Positive kernels for the spin-½ chain with Ising couplings (1/r)(3/4)^(r − 1), a transverse field and short-range Ising bonds

Each site n ∈ ℤ has a spin Sₙ of length ½ (ħ = 1), and

H = Σₙ Σᵣ J(r) SˣₙSˣₙ₊ᵣ + Σₙ [−0.75 Sᶻₙ + 0.5 SˣₙSˣₙ₊₁],

with J(r) = (1/r)(3/4)^(r − 1) for every r ≥ 1. Bound the ground-state energy per site, e, with no cut-off on the range.

Bounds are rounded outwards (lower ones down, upper ones up), and each term of a lower bound, such as the self-energy, is rounded down. Gaps and percentages come from the printed numbers.

For a block of ℓ adjacent spins with total spin T, let Q(ℓ) = (Tˣ)² ≥ 0. Summed over positions, it holds each pair at distance r < ℓ with weight 2(ℓ − r), and each (Sˣₙ)² with weight ℓ. Since J = 1, 3/8, 3/16, 27/256, 81/1280, 81/2048, … is convex, the numbers a(ℓ) = [J(ℓ − 1) − 2J(ℓ) + J(ℓ + 1)]/2 are positive: a(4) = 51/2560, a(5) ≈ 0.00923, a(6) ≈ 0.00480, a(7) ≈ 0.00269, …. Per site, the sum of a(ℓ)Q(ℓ) over ℓ ≥ 4 is ½G(0) (Sˣₙ)² + Σᵣ G(r) SˣₙSˣₙ₊ᵣ, where G equals J for r ≥ 3 and continues inwards along a straight line, G(2) = 69/256, G(1) = 45/128 and G(0) = 111/256. G is called a positive kernel because this operator is nonnegative. Odd blocks have half-integer spin and Q ≥ 1/4, so it is even at least (1/4)[a(5) + a(7) + …] ≥ 0.0034.

Taking that operator out of H leaves J − G = 83/128 at r = 1 and 27/256 at r = 2, the short-range terms, and the self-energy −(111/512) (Sˣₙ)² = −111/2048. Apart from that constant, this is the sum of the translates of

K = (147/256) (Sˣ₁Sˣ₂ + Sˣ₂Sˣ₃) + (27/256) Sˣ₁Sˣ₃ − (1/4) (Sᶻ₁ + Sᶻ₂ + Sᶻ₃),

and so at least K's lowest level per site. The sectors of K begin at −0.44741 for even parity of the number of steps down from all spins up and −0.337 for odd. So e ≥ −0.4475 − 0.0542 + 0.0034 = −0.4983.

A matrix-product state of bond dimension 24, with blocks of over 49 spins bounded piecewise by Cauchy–Schwarz, gives e ≤ −0.4534. It has ⟨Q(4)⟩ = 0.50, ⟨Q(5)⟩ = 0.61, ⟨Q(6)⟩ = 0.69, ⟨Q(7)⟩ = 0.80 and ⟨Q(12)⟩ = 1.27. Its Σ a(ℓ)[⟨Q(ℓ)⟩ − min Q(ℓ)] over 4 ≤ ℓ ≤ 49 is 0.022, which is 49% of the gap from −0.4534 down to −0.4983.

Using only blocks with ℓ ≥ 6 gives G(0), …, G(4) ≈ 0.1819, 0.1582, 0.1345, 0.1107, 0.0870, so J − G ≈ 0.8418, 0.2405, 0.0768, 0.0185. Sharing each remaining term unevenly among its copies on five spins gives

K = 0.34 Sˣ₁Sˣ₂ + 0.3309 Sˣ₂Sˣ₃ + 0.3309 Sˣ₃Sˣ₄ + 0.34 Sˣ₄Sˣ₅ + 0.15 Sˣ₁Sˣ₃ − 0.0595 Sˣ₂Sˣ₄ + 0.15 Sˣ₃Sˣ₅ + 0.0384 Sˣ₁Sˣ₄ + 0.0384 Sˣ₂Sˣ₅ + 0.0185 Sˣ₁Sˣ₅ − 0.01 Sᶻ₁ − 0.365 Sᶻ₂ − 0.365 Sᶻ₄ − 0.01 Sᶻ₅.

The sectors of K begin at −0.4431 for even parity and −0.4431 for odd. So e ≥ −0.4431 − 0.0228 (self-energy) + 0.0010 (odd blocks) − 0.0001 (rounding of the couplings) = −0.465.

Below, couplings that fit in a cluster are bounded by minimizing over density matrices with equal left and right marginals. The longer ones are each set to their least value, −0.25 J(r), or absorbed in a kernel that equals J at those distances. It is the straight line, or an optimized one that may hold any squares of weighted sums of 25 adjacent spins and reweight the odd blocks. A gap is the distance to −0.4534 as a fraction of |e| ≈ 0.4534.

spins | ΣJ beyond the cluster | bond by bond | gap | straight line | gap | optimized | gap | its time
3 | 0.47 | −0.576 | 27% | −0.485 | 7.0% | −0.479 | 5.6% | 0.1 s
4 | 0.29 | −0.542 | 20% | −0.472 | 4.1% | −0.470 | 3.7% | 0.1 s
5 | 0.18 | −0.503 | 11% | −0.465 | 2.6% | −0.46111 | 1.7% | 0.1 s
6 | 0.12 | −0.489 | 7.9% | −0.4609 | 1.7% | −0.4595 | 1.3% | 0.2 s
7 | 0.078 | −0.475 | 4.8% | −0.4583 | 1.1% | −0.4566 | 0.71% | 1 s

Altogether −0.4566 ≤ e ≤ −0.4534. The lower bound comes from the table's optimized entry for seven spins, by a separate certificate that is not printed. On seven spins the optimized kernel leaves a gap of 0.0032, 6.8 times smaller than the 0.0216 from bounding far bonds one by one. The kernels there, and the uncertified means of SˣₙSˣₙ₊ᵣ, are:

r | J | straight-line G | optimized G | mean with the optimized G | in the trial state
0 | – | 0.087 | 0.051 | – | –
1 | 1.0 | 0.078 | 0.040 | −0.111 | −0.109
2 | 0.38 | 0.069 | 0.029 | 0.061 | 0.055
3 | 0.19 | 0.060 | 0.023 | −0.047 | −0.035
4 | 0.11 | 0.052 | 0.021 | 0.042 | 0.021
5 | 0.063 | 0.043 | 0.022 | −0.050 | −0.014
6 | 0.040 | 0.034 | 0.026 | 0.069 | 0.009